Excited levels of a potential that changes its power, bounded by tangent power laws

In the continuum in three dimensions, H = −∇² + V(r) (ħ = 1, mass ½), with V(r) = 30r arctan(r). A level (n,ℓ) has n radial nodes and angular momentum ℓ. Bound (0,5), (1,4), (3,1), (0,6), (0,8), (3,4), (6,0), (0,12) and (0,20), with errors relative to each level's kinetic energy.

Bounds are rounded outwards (lower ones down, upper ones up). Errors and gaps come from the printed numbers.

Here V′ = 30(arctan(r) + r/(1 + r²)) is positive, and V″ = 60/(1 + r²)². If V is a convex function of h(r), each tangent c + a h lies below V and bounds every level from below, by min–max. Concavity gives upper bounds. Any contact radius t is valid. The tables round the best t, and give the tangent's a and c, the level in the potential a h, and the bound that results. Errors are measured from the middle of the node count's intervals, in the last table.

For h = −1/r, rV″ + 2V′ = 60 arctan(r) + 60r(2 + r²)/(1 + r²)² is positive, so V is convex in h. Then a = 30t²(arctan(t) + t/(1 + t²)) and c = 60t arctan(t) + 30t²/(1 + t²). The Coulomb levels give E ≥ c − 0.25a²/N², with N = n + ℓ + 1. This is best where t³V′ = 30t³(arctan(t) + t/(1 + t²)) equals 2N².
level | N | t | a | c | level of a h | lower | error
(0,5) | 6 | 1.21 | 60.23 | 81.72 | −25.19 | 56.5 | 13%
(1,4) | 6 | 1.21 | 60.23 | 81.72 | −25.19 | 56.5 | 36%
(3,1) | 5 | 1.08 | 46.27 | 69.54 | −21.41 | 48.1 | 81%
(0,6) | 7 | 1.32 | 73.38 | 92.12 | −27.47 | 64.6 | 11%
(0,8) | 9 | 1.55 | 104.75 | 113.98 | −33.87 | 80.1 | 8.5%
(3,4) | 8 | 1.44 | 89.10 | 103.51 | −31.01 | 72.5 | 56%
(6,0) | 7 | 1.32 | 73.38 | 92.12 | −27.47 | 64.6 | 98%
(0,12) | 13 | 1.96 | 173.315 | 153.05 | −44.44 | 108.6 | 5.8%
(0,20) | 21 | 2.7 | 337.19 | 223.39 | −64.45 | 158.9 | 3.6%

For h = r², rV″ − V′ = −30 arctan(r) − 30r(1 + r)(r − 1)/(1 + r²)² is negative, so V is concave in h. Then a = 15 arctan(t)/t + 15/(1 + t²) and c = 15t(arctan(t) − t/(1 + t²)). The oscillator gives E ≤ c + M√a, with M = 4n + 2ℓ + 3. This is best where t³V′ = 30t³(arctan(t) + t/(1 + t²)) equals 0.5M².
level | M | t | a | c | level of a h | upper | error
(0,5) | 13 | 1.27 | 16.4154 | 7.958 | 52.671 | 60.63 | 2.9%
(1,4) | 15 | 1.38 | 15.422 | 9.70 | 58.91 | 68.7 | 7.6%
(3,1) | 17 | 1.49 | 14.52 | 11.55 | 64.78 | 76.4 | 12%
(0,6) | 15 | 1.38 | 15.4225 | 9.700 | 58.907 | 68.61 | 2.7%
(0,8) | 19 | 1.6 | 13.703 | 13.506 | 70.333 | 83.84 | 2.3%
(3,4) | 23 | 1.81 | 12.34 | 17.45 | 80.80 | 98.3 | 12%
(6,0) | 27 | 2 | 11.304 | 21.21 | 90.78 | 112.0 | 15%
(0,12) | 27 | 2 | 11.30362 | 21.2145 | 90.7763 | 112.00 | 1.8%
(0,20) | 43 | 2.7 | 8.56547 | 36.061 | 125.847 | 161.91 | 1.2%

For h = r, V″ = 60/(1 + r²)² is positive, so V is convex in h. Then a = 30(arctan(t) + t/(1 + t²)) and c = −30t²/(1 + t²). By scaling, E ≥ c + ε a^(2/3), where ε is a node-count bound for −∇² + r.
level | ε | t | a | c | level of a h | lower | error
(0,5) | 6.493 | 1.25 | 41.516 | −18.293 | 77.849 | 59.55 | 1.3%
(1,4) | 6.9992 | 1.34 | 42.270 | −19.269 | 84.932 | 65.66 | 3.2%
(3,1) | 7.4056 | 1.41 | 42.7734 | −19.96 | 90.58 | 70.6 | 6.7%
(0,6) | 7.1559 | 1.37 | 42.494 | −19.572 | 87.140 | 67.56 | 0.95%
(0,8) | 8.3981 | 1.59 | 43.8013 | −21.497 | 104.353 | 82.85 | 0.57%
(3,4) | 9.1683 | 1.73 | 44.399 | −22.49 | 114.96 | 92.4 | 3.7%
(6,0) | 10.04 | 1.88 | 44.897 | −23.38 | 126.83 | 103.4 | 5.4%
(0,12) | 10.644 | 1.99 | 45.1903 | −23.952 | 135.042 | 111.09 | 0.25%
(0,20) | 14.552 | 2.7 | 46.25353 | −26.3812 | 187.5078 | 161.126 | 0.073%

A validated node count gives the true levels. They are shown with the gap between the best bounds above, the uncertified kinetic energy and mean radius, and the local power 1 + rV″/V′ there:
level | E between | envelope gap | ⟨T⟩ | ⟨r⟩ | power
(0,5) | 59.876 and 59.877 | 4.2% | 25.9 | 1.25 | 1.28
(1,4) | 66.566 and 66.567 | 11% | 28.2 | 1.34 | 1.24
(3,1) | 72.63 and 72.64 | 19% | 30.2 | 1.41 | 1.22
(0,6) | 67.834 and 67.835 | 3.6% | 29.0 | 1.37 | 1.23
(0,8) | 83.046 and 83.047 | 2.9% | 34.7 | 1.59 | 1.17
(3,4) | 93.82 and 93.83 | 15% | 38.1 | 1.73 | 1.15
(6,0) | 105.66 and 105.67 | 20% | 42.1 | 1.89 | 1.12
(0,12) | 111.202 and 111.203 | 2.0% | 45.0 | 1.99 | 1.11
(0,20) | 161.1718 and 161.1719 | 1.3% | 62.5 | 2.70 | 1.05

Of the eight steps between these levels in order of energy, the envelopes prove (0,5) < (1,4), (0,6) < (3,1), (3,1) < (0,8), (0,8) < (3,4), (3,4) < (6,0) and (0,12) < (0,20). Convexity in −1/r itself (Baumgartner–Grosse–Martin) puts (1,4) above (0,5), in fact by 6.7. Concavity in r² puts (1,4) below (0,6), in fact by 1.3.